The sixth electron miniband of a nonpolar ZnO/MgZnO superlattice with ten layers in 18.6 nm

At zero in-plane momentum, an electron's envelope u(z) has H = −(d/dz) p (d/dz) + V, with p = (38.1/m) meV nm² for a relative mass m. These model layers repeat without end:

layer | material | d (nm) | V (meV) | m
1 | Mg0.3Zn0.7O | 0.8 | 420 | 0.3
2 | ZnO | 3 | 0 | 0.24
3 | Mg0.3Zn0.7O | 0.5 | 420 | 0.3
4 | ZnO | 3 | 0 | 0.24
5 | Mg0.3Zn0.7O | 1 | 420 | 0.3
6 | ZnO | 2.5 | 0 | 0.24
7 | Mg0.3Zn0.7O | 0.5 | 420 | 0.3
8 | ZnO | 3 | 0 | 0.24
9 | Mg0.3Zn0.7O | 0.8 | 420 | 0.3
10 | ZnO | 3.5 | 0 | 0.24

Enclose miniband 6 for all Bloch vectors, in meV.

All bounds are rounded outwards (lower ones down, upper ones up). Widths, gaps and percentages come from the printed bounds.

A free (Neumann) cut lets u jump, so it can only lower the levels. A hard (Dirichlet) one forces u = 0, and can only raise them. Neither leaves any dependence on the Bloch vector. Cutting all ten interfaces leaves boxes with levels V + p(jπ/d)², from j = 0 if free and j = 1 if hard. Here p ≈ 127.0, 158.75, 127.0, 158.75, 127.0, 158.75, 127.0, 158.75, 127.0, 158.75 and pπ²/d² ≈ 1958, 174.1, 5014, 174.1, 1253, 250.7, 5014, 174.1, 1958, 127.9. Rounded outwards, the free levels start 0, 0, 0, 0, 0, 127, 174 and the hard ones 128, 175, 175, 175, 251, 512, 697.

Cutting through the middles of layers 1, 3, 5, 7 and 9 leaves five wells.

between layers | lowest free levels ≥ | lowest hard levels ≤
1 and 3 | 51.9, 240.3 | 113.5, 455.9
3 and 5 | 54.5, 245.5 | 109.4, 439.5
5 and 7 | 67.3, 309.6 | 145.4, 584.8
7 and 9 | 51.9, 240.3 | 113.5, 455.9
9 and 1 | 48.9, 204.3, 482.0 | 82.8, 332.4, 751.9

Sorted, these put miniband 6 in [204.3, 332.4] and miniband 7 above 240.3, which doesn't separate them.

Each level is certified by a count. A layer's solution with end values u and w gives ⟨H − E⟩ = a(u² + w²) − 2buw, where q = √(|E − V|/p), a = pq cot qd and b = pq/sin qd (hyperbolic if E < V). Adding these forms gives an exact Schur complement, a cyclic matrix in which neighbouring interfaces couple by −b (the last by +b if u is antiperiodic). So the levels below E number Σ ⌊qd/π⌋, over layers with E > V, plus that matrix's negative pivots (Wittrick–Williams).

By Floquet theory the bottom of miniband 6 is the sixth antiperiodic level. At E = 232.2, with p and q unrounded in the later columns:

layer | E − V | q | qd | a | b
1 | −187.8 | 1.2160 | 0.973 | 205.93 | 136.22
2 | 232.2 | 1.2094 | 3.628 | 362.88 | −410.54
3 | −187.8 | 1.2160 | 0.608 | 284.55 | 239.00
4 | 232.2 | 1.2094 | 3.628 | 362.88 | −410.54
5 | −187.8 | 1.2160 | 1.216 | 184.19 | 100.37
6 | 232.2 | 1.2094 | 3.024 | −1618.64 | 1629.99
7 | −187.8 | 1.2160 | 0.608 | 284.55 | 239.00
8 | 232.2 | 1.2094 | 3.628 | 362.88 | −410.54
9 | −187.8 | 1.2160 | 0.973 | 205.93 | 136.22
10 | 232.2 | 1.2094 | 4.233 | 99.82 | −216.39

From the interface before layer 1, the diagonal is 305.75, 568.81, 647.43, 647.43, 547.07, −1434.45, −1334.09, 647.43, 568.81, 305.75 and the corner entry −216.39. These rounded entries have pivots 306, 508, 316, 467, 186, −1489, 451, 521, 245, 0.43, of the same signs as the exact ones, so the count is 4 + 1 = 5 and the bottom is above 232.2.

The top of miniband 6 is the sixth periodic level. At E = 237.6:

layer | E − V | q | qd | a | b
1 | −182.4 | 1.1984 | 0.959 | 204.6484 | 136.8070
2 | 237.6 | 1.2234 | 3.670 | 332.5444 | −385.1036
3 | −182.4 | 1.1984 | 0.599 | 283.6963 | 239.4135
4 | 237.6 | 1.2234 | 3.670 | 332.5444 | −385.1036
5 | −182.4 | 1.1984 | 1.198 | 182.6749 | 101.0214
6 | 237.6 | 1.2234 | 3.058 | −2331.5126 | 2339.5875
7 | −182.4 | 1.1984 | 0.599 | 283.6963 | 239.4135
8 | 237.6 | 1.2234 | 3.670 | 332.5444 | −385.1036
9 | −182.4 | 1.1984 | 0.959 | 204.6484 | 136.8070
10 | 237.6 | 1.2234 | 4.282 | 89.1904 | −213.7146

From the interface before layer 1, the diagonal is 293.8388, 537.1928, 616.2407, 616.2407, 515.2193, −2148.8377, −2047.8163, 616.2407, 537.1928, 293.8388 and the corner entry 213.7146. These rounded entries have pivots 294, 473, 303, 427, 168, −2210, 429, 483, 230, −0.056, of the same signs as the exact ones, so the count is 4 + 2 = 6 and the top is below 237.6.

Bisecting on the same count gives the levels for each choice of cut:

cut at | bottom ≥ | top ≤ | excess over the last row's width | time
every interface | 127 | 512 | 7110% | –
every barrier | 204.3 | 332.4 | 2299% | 0.9 s
middle of layer 1 only | 223.1 | 263.3 | 653% | 0.1 s on average
middle of layer 2 only | 120 | 255 | 2428% | –
middle of layer 3 only | 229.1 | 243.3 | 166% | –
middle of layer 4 only | 119 | 270 | 2728% | –
middle of layer 5 only | 231.75 | 237.68 | 11% | –
middle of layer 6 only | 122 | 271 | 2690% | –
middle of layer 7 only | 227.4 | 239.8 | 132% | –
middle of layer 8 only | 128 | 270 | 2559% | –
middle of layer 9 only | 221.2 | 254.9 | 531% | –
middle of layer 10 only | 119 | 239 | 2147% | –
no cut | 232.26 | 237.60 | – | 0.1 s

The free cut in layer 9 loses about 11 at the bottom. Adding γu² just after it and subtracting γu² just before it changes nothing in the uncut crystal, but makes the bound 228.47 at γ = 42, 232.26 at γ = 83 and 188.18 at γ = 170 meV nm. These γ are chosen from the uncut crystal's edge state, as about half, once and twice its p(du/dz)/u ≈ 83.2 there.

With no cut, the bottom is also at most 232.27 and the top at least 237.59, so the width lies in [5.32, 5.34]. Miniband 5 ends in [118.94, 118.95], so the gap below lies in [113.31, 113.33]. Miniband 7 starts in [270.30, 270.31], so the gap above lies in [32.70, 32.72].